An entropy bound for a polygonal well

(a) A particle in the plane has H = −∇² + N² (ħ²/2m = 1), where N = max[−3x − y, 2x − 3y, x + 3y, 3y − 2x]. Enclose its lowest energy E₀.
(b) As in (a), with N = max[3y − 2x, −3x − y, 2x − 3y, 4x + y, x + 3y].

Bounds are rounded outwards (lower ones down, upper ones up). Percentage gaps come from the rounded numbers as printed.

(a) Cut the polygon N ≤ 1 into triangles from the origin. The polygon's sides are
  −3x − y = 1 from (−4/11, 1/11) to (−2/11, −5/11): area 1/11, |∇N|² = 10
  2x − 3y = 1 from (−2/11, −5/11) to (2/3, 1/9): area 14/99, |∇N|² = 13
  x + 3y = 1 from (2/3, 1/9) to (0, 1/3): area 1/9, |∇N|² = 10
  3y − 2x = 1 from (0, 1/3) to (−4/11, 1/11): area 2/33, |∇N|² = 13
So its area is A = 1/11 + 14/99 + 1/9 + 2/33 = 40/99, and |∇N|² has the mean μ = (10/11 + 182/99 + 10/9 + 26/33)/(40/99) = 23/2.

The logarithmic Sobolev inequality and Gibbs's principle give βE₀ ≥ 2 + ln(πβ/Z) for every β > 0, where Z = ∫exp(−βN²) = A/β. The best β makes the right side 2. The logarithmic Sobolev bound is E₀ ≥ 2√(π/A) = 2√(99π/40) = 3√110·√π/10 > 5.57.

The state exp(−aN²/2) has the energy μa + 1/a. The best width of the trial state gives E₀ ≤ 2√μ = 2√(23/2) = √46 < 6.79.

So 5.57 ≤ E₀ ≤ 6.79, a gap of 18% of the upper bound. A grid gives about 5.85 (uncertified).

(b) The polygon's sides are
  3y − 2x = 1 from (0, 1/3) to (−4/11, 1/11): area 2/33, |∇N|² = 13
  −3x − y = 1 from (−4/11, 1/11) to (−2/11, −5/11): area 1/11, |∇N|² = 10
  2x − 3y = 1 from (−2/11, −5/11) to (2/7, −1/7): area 6/77, |∇N|² = 13
  4x + y = 1 from (2/7, −1/7) to (2/11, 3/11): area 4/77, |∇N|² = 17
  x + 3y = 1 from (2/11, 3/11) to (0, 1/3): area 1/33, |∇N|² = 10
So its area is A = 2/33 + 1/11 + 6/77 + 4/77 + 1/33 = 24/77, and |∇N|² has the mean μ = (26/33 + 10/11 + 78/77 + 68/77 + 10/33)/(24/77) = 25/2.

The logarithmic Sobolev bound is E₀ ≥ 2√(π/A) = 2√(77π/24) = √462·√π/6 > 6.34.

The best width of the trial state gives E₀ ≤ 2√μ = 2√(25/2) = 5√2 < 7.08.

So 6.34 ≤ E₀ ≤ 7.08, a gap of 10% of the upper bound. A grid gives about 6.47 (uncertified).